Levels of a power-law potential, bounded by its classical partition function

In the continuum in three dimensions, H = −∇² + V(r) (ħ = 1, mass ½), with V(r) = r^(4/3). Bound the lowest level E for ℓ = 0, 1, 2, 4, 5, 7 and 9, from integrals of the Boltzmann factor e^(−tV). Errors, in brackets, are relative to the kinetic energy.

Bounds are rounded outwards (lower ones down, upper ones up). Errors come from the printed numbers, unless stated otherwise.

Dividing out r^ℓ makes each of these levels a ground state in D = 3 + 2ℓ dimensions. There the classical partition function is Z = cJ/t^(D/2), with J = ∫r^(D−1) e^(−tV) dr and c = 2^(1−D)/Γ(D/2). Golden–Thompson gives e^(−tE) ≤ Z for every t (Symanzik's bound). One can instead bound the kinetic energy by the density's entropy (log-Sobolev), and then use Gibbs' variational principle. That raises the bound to E ≥ (D ln(e/2) − ln Z)/t, which is exact for an oscillator. For comparison, Hardy's inequality gives E ≥ min[V + 0.25(D − 2)²/r²]. From above, ψ = e^(−tV/2) has the energy ⟨V⟩ + 0.25t²⟨V′²⟩, where V′ = 4r^(1/3)/3. Integrals are enclosed in interval arithmetic, and errors are measured from the middle of a validated node count's interval.

For ℓ = 0, D = 3, c = 1/(2√π), J = 3Γ(9/4)/(4t^(9/4)) and 2.5954 < E < 2.5955, with a kinetic energy near 1.04.
- Hardy's inequality gives the minimum of V + 0.25/r², at r ≈ 0.75, so E ≥ 1.12 (142%).
- Symanzik, at t = 1.9: J ≈ 0.2005 and ln Z ≈ −3.835, so E ≥ 2.01 (56%).
- Log-Sobolev, at t = 1.45: J ≈ 0.36831, so tE is at least about 0.9206 + 2.8217, and E ≥ 2.580 (1.5%). Numerically, Gibbs' step causes 80% of the unrounded error.
- The trial state, at t = 1.4: ⟨V⟩ ≈ 1.6071 and ⟨V′²⟩ ≈ 2.13288, so E ≤ 2.653 (5.5%).

The log-Sobolev bound in the other sectors:
ℓ | c | t | J | ln Z | lower
1 | 1/(12√π) | 1.6 | 0.56928 | −4.7957 | 3.956 (0.98%)
2 | 1/(120√π) | 1.7 | 1.6289 | −6.7292 | 5.221 (0.78%)
4 | 1/(30240√π) | 1.8 | 49.218 | −10.2259 | 7.556 (0.50%)
5 | 1/(665280√π) | 1.9 | 297.81 | −12.4559 | 8.655 (0.43%)
7 | 1/(518918400√π) | 1.98 | 31605 | −16.0849 | 10.758 (0.32%)
9 | 1/(670442572800√π) | 2.06 | 5642000 | −19.8462 | 12.762 (0.26%)

The other two lower bounds, the trial state's upper bound, and the true level with its uncertified kinetic energy:
ℓ | Hardy | Symanzik | trial state | E between | ⟨T⟩
1 | 2.71 (79%) | 3.09 (55%) | 4.026 (3.4%) | 3.9715 and 3.9716 | 1.59
2 | 4.07 (56%) | 4.08 (55%) | 5.290 (2.5%) | 5.2372 and 5.2373 | 2.09
4 | 6.52 (35%) | 5.91 (55%) | 7.620 (1.6%) | 7.5710 and 7.5711 | 3.03
5 | 7.66 (29%) | 6.77 (55%) | 8.718 (1.4%) | 8.6699 and 8.6700 | 3.47
7 | 9.82 (22%) | 8.41 (55%) | 10.818 (1.1%) | 10.7719 and 10.7720 | 4.31
9 | 11.87 (18%) | 9.98 (55%) | 12.820 (0.87%) | 12.7754 and 12.7755 | 5.11

Hardy beats Symanzik for ℓ = 4, 5, 7 and 9, but never beats log-Sobolev here.